The transverse-field Ising model on a 12-site fragment of the square lattice, at Γ = 1

With Pauli matrices on 12 sites, H = C − Γ Σ Xᵢ and C = Σ J ZᵢZⱼ over 15 bonds:
J = 1 on 1–2, 1–3, 2–4, 3–4, 4–5, 4–6, 5–7, 6–7, 6–9, 7–10, 8–9, 8–11, 9–10, 9–12, 11–12
Bound the lowest energy E₀.

Bounds are rounded outwards (lower ones down, upper ones up), and the values g(b) are rounded down before they are summed. Errors come from the printed bounds.

C is least, −15, in 2 configurations, such as {1,4,7,9,11} down. So −15 − 12×1 = −27 ≤ E₀ ≤ −15. Give each site half of its bonds' energy, of size at most ½Σ|J|. Xᵢ anticommutes with that, so E₀ ≥ −8×√(1² + 1²) − 2×√(1² + 1.5²) − 2×√(1² + 2²) ≥ −19.392.

No off-diagonal element is positive, so E₀ ≥ min Hψ/ψ over configurations, for any ψ > 0 (Barta). Take ψ = r^(C/2) with r = 0.67. If flipping site i raises C by 2bᵢ, then Hψ/ψ = Σ g(bᵢ) with g(b) = −b/2 − 0.67ᵇ, which is at least −2.202 at b = 4, −1.801 at 3, −1.449 at 2, −1.17 at 1, −1 at 0, −0.993 at −1, −1.228 at −2, −1.825 at −3, −2.963 at −4. The worst configuration at each value of C:
C | configurations | down spins of the worst | Hψ/ψ
−15 | 2 | {1,4,7,9,11} | 2g(4) + 2g(3) + 8g(2) ≥ −19.598
−11 | 36 | {1,4,7,9} | 2g(4) + 2g(3) + 5g(2) + 2g(0) + g(−2) ≥ −18.479
−9 | 18 | {1,4,9,11} | 2g(4) + 6g(2) + g(1) + 2g(0) + g(−3) ≥ −18.093
−7 | 238 | {1,4,7,11} | g(4) + g(3) + 5g(2) + g(1) + 3g(0) + g(−4) ≥ −18.381
−5 | 228 | {1,4,9} | 2g(4) + 3g(2) + g(1) + 4g(0) + g(−2) + g(−3) ≥ −16.974
−3 | 696 | {1,4,7} | g(4) + g(3) + 4g(2) + g(1) + g(0) + 3g(−2) + g(−4) ≥ −18.616
−1 | 830 | {1,4,11} | g(4) + 4g(2) + 3g(0) + g(−1) + g(−2) + g(−3) + g(−4) ≥ −18.007
1 | 830 | {1,7,11} | g(3) + 2g(2) + 6g(0) + g(−1) + 2g(−4) ≥ −17.618
3 | 696 | {1,4} | g(4) + 3g(2) + g(0) + g(−1) + 4g(−2) + g(−3) + g(−4) ≥ −18.242
5 | 228 | {1,7} | g(3) + g(2) + 4g(0) + g(−1) + 3g(−2) + 2g(−4) ≥ −17.853
7 | 238 | {1,11} | 2g(2) + 4g(0) + 2g(−2) + 2g(−3) + 2g(−4) ≥ −18.93
9 | 18 | {7} | g(3) + 2g(0) + g(−1) + 6g(−2) + 2g(−4) ≥ −18.088
11 | 36 | {1} | g(2) + 2g(0) + 5g(−2) + 2g(−3) + 2g(−4) ≥ −19.165
15 | 2 | {} | 8g(−2) + 2g(−3) + 2g(−4) ≥ −19.4
So Barta's bound is E₀ ≥ −19.598.

The eigenvector certifies −17.64238 ≤ E₀ ≤ −17.64237. It has mean X ≈ 0.45, and weight ≈ 0.51 on the 2 minima of C. Optimized Barta and Rayleigh bounds, with sizes counted after symmetry, and errors from that upper end relative to the 2.64237 that it gains below −15:
  log ψ ∝ C (1 parameter): −19.576 (73%) and −16.978 (25%)
  a weight per bond (6 parameters): −19.364 (65%) and −17.087 (21%)
  + ZᵢZⱼ at distance 2 (14 parameters, 0.2 s): −18.073 (16%) and −17.446 (7.4%)
  + all ZᵢZⱼ (26 parameters, 0.2 s): −17.924 (11%) and −17.567 (2.9%)
  + any function of each bᵢ (30 parameters, 0.4 s): −17.806 (6.2%) and −17.601 (1.6%)
Minimizing ⟨H⟩ subject only to ⟨O†O⟩ ≥ 0 needs no enumeration. It gives −18.019 (14%; 84 moments) with O spanned by 1 and single Paulis, −18.019 (14%; 151 moments) with bond ZZ too and −17.686 (1.7%; 766 moments, 0.7 s) with all bond strings.

The two simple lower bounds at other fields, each retuned:
Γ | anticommutation ≥ | r | Barta ≥ | E₀ ≤
0.25 | −15.32 | 0.443 | −15.46 | −15.16
3 | −39.22 | 0.8514 | −39.26 | −37.32
10 | −121.02 | 0.9514 | −121.03 | −120.37